Relaxation rate of a birth–death process with pairwise autocatalysis

A count n = 0, 1, 2, … rises by one at rate b(n) = 16 + 0.2n(n − 1) (inflow + pairwise autocatalysis) and falls by one at rate d(n) = 2n + 0.1n(n − 1) + 0.1n(n − 1)(n − 2) (decay + pairwise competition + three-body loss). Bound the generator's gap Δ, with no cut-off on n.

Bounds are rounded outwards (lower ones down, upper ones up), and the constant B in Hardy's inequality is rounded up. Percentages come from the printed bounds.

For any observable f, the differences f(n+1) − f(n) decay under a tridiagonal matrix whose row n is −d(n), a(n) = b(n) + d(n+1), −b(n+1). Constants drop out, so its lowest level is Δ. A positive trial vector with successive ratios v(n) gives Chen's Barta-type bound Δ ≥ inf κ(n), κ = a(n) − d(n)/v(n−1) − b(n+1)v(n).
With v = 1, κ = 0.3n² − 0.5n + 2, and runs 2, 1.8, 2.2, 3.2, 4.8, 7, …. Its least value is at n = 1, so Δ ≥ 9/5.

From π(n+1)/π(n) = b(n)/d(n+1), the equilibrium π runs 0.0021, 0.017, 0.065, 0.15, 0.22, 0.22, 0.17, 0.094, 0.041, 0.015, 0.0045, …, with median 5. Hardy's inequality gives Δ ≥ 1/(4B), where B is the largest product of a tail's probability and the resistance Σ1/(πb) between it and the median. From the unrounded π, the largest on each side are 0.233 × 0.639 for n ≤ 3 and 0.156 × 0.495 for n ≥ 7. So Δ ≥ 1/(4 × 0.149) ≥ 1.67.

To force κ ≥ x, take p(n) = b(n+1)v(n) from the pivots p(n) = a(n) − x − b(n)d(n)/p(n−1):
n | b | d | a | p at x = 5.6, rounded down | at 5.8, up
0 | 16 | 0 | 18 | 12.4 | 12.2
1 | 16 | 2 | 20.2 | 12 | 11.8
2 | 16.4 | 4.2 | 23.6 | 12.2 | 12
3 | 17.2 | 7.2 | 28.8 | 13 | 12.7
4 | 18.4 | 11.6 | 36.4 | 14.3 | 13.8
5 | 20 | 18 | 47 | 16.2 | 15.2
6 | 22 | 27 | 61.2 | 18.9 | 16.4
7 | 24.4 | 39.2 | 79.6 | 23.3 | 15.5
8 | 27.2 | 55.2 | 102.8 | 32.7 | 0.133
9 | 30.4 | 75.6 | 131.4 | – | −17154
As p(8) ≥ b(9), continue with v = 1. Then κ(9 + j) − 5.6 ≥ 0.3j² + 4.9j + 16.2 ≥ 0, so Δ ≥ 5.6. The pivot −17154 shows that a finite block has a level at or below 5.8, so Δ ≤ 5.8.

The same two tests, with x optimized:
pivots kept | tail v | Δ ≥ | Δ ≤ | width over the best upper bound | seconds
2 | 1 | 1.82 | 13.4 | 203% | 0.05
4 | 1 | 2.80 | 8.77 | 105% | 0.04
6 | 1 | 4.63 | 6.69 | 36% | 0.04
8 | 1 | 5.56 | 5.90 | 6.0% | 0.04
10 | 1 | 5.6949 | 5.723 | 0.49% | 0.04
12 | 1 | 5.70335 | 5.70465 | 0.023% | 0.05
14 | 1 | 5.70367 | 5.70372 | <0.001% | 0.05

So 5.70367 ≤ Δ ≤ 5.70372, a width of under 0.001% of the upper bound. Hardy reaches 29% of that bound, and v = 1 reaches 32%. The test function n has ⟨b⟩/Var n ≈ 20.2/3.00, about 1.18 times that bound (uncertified).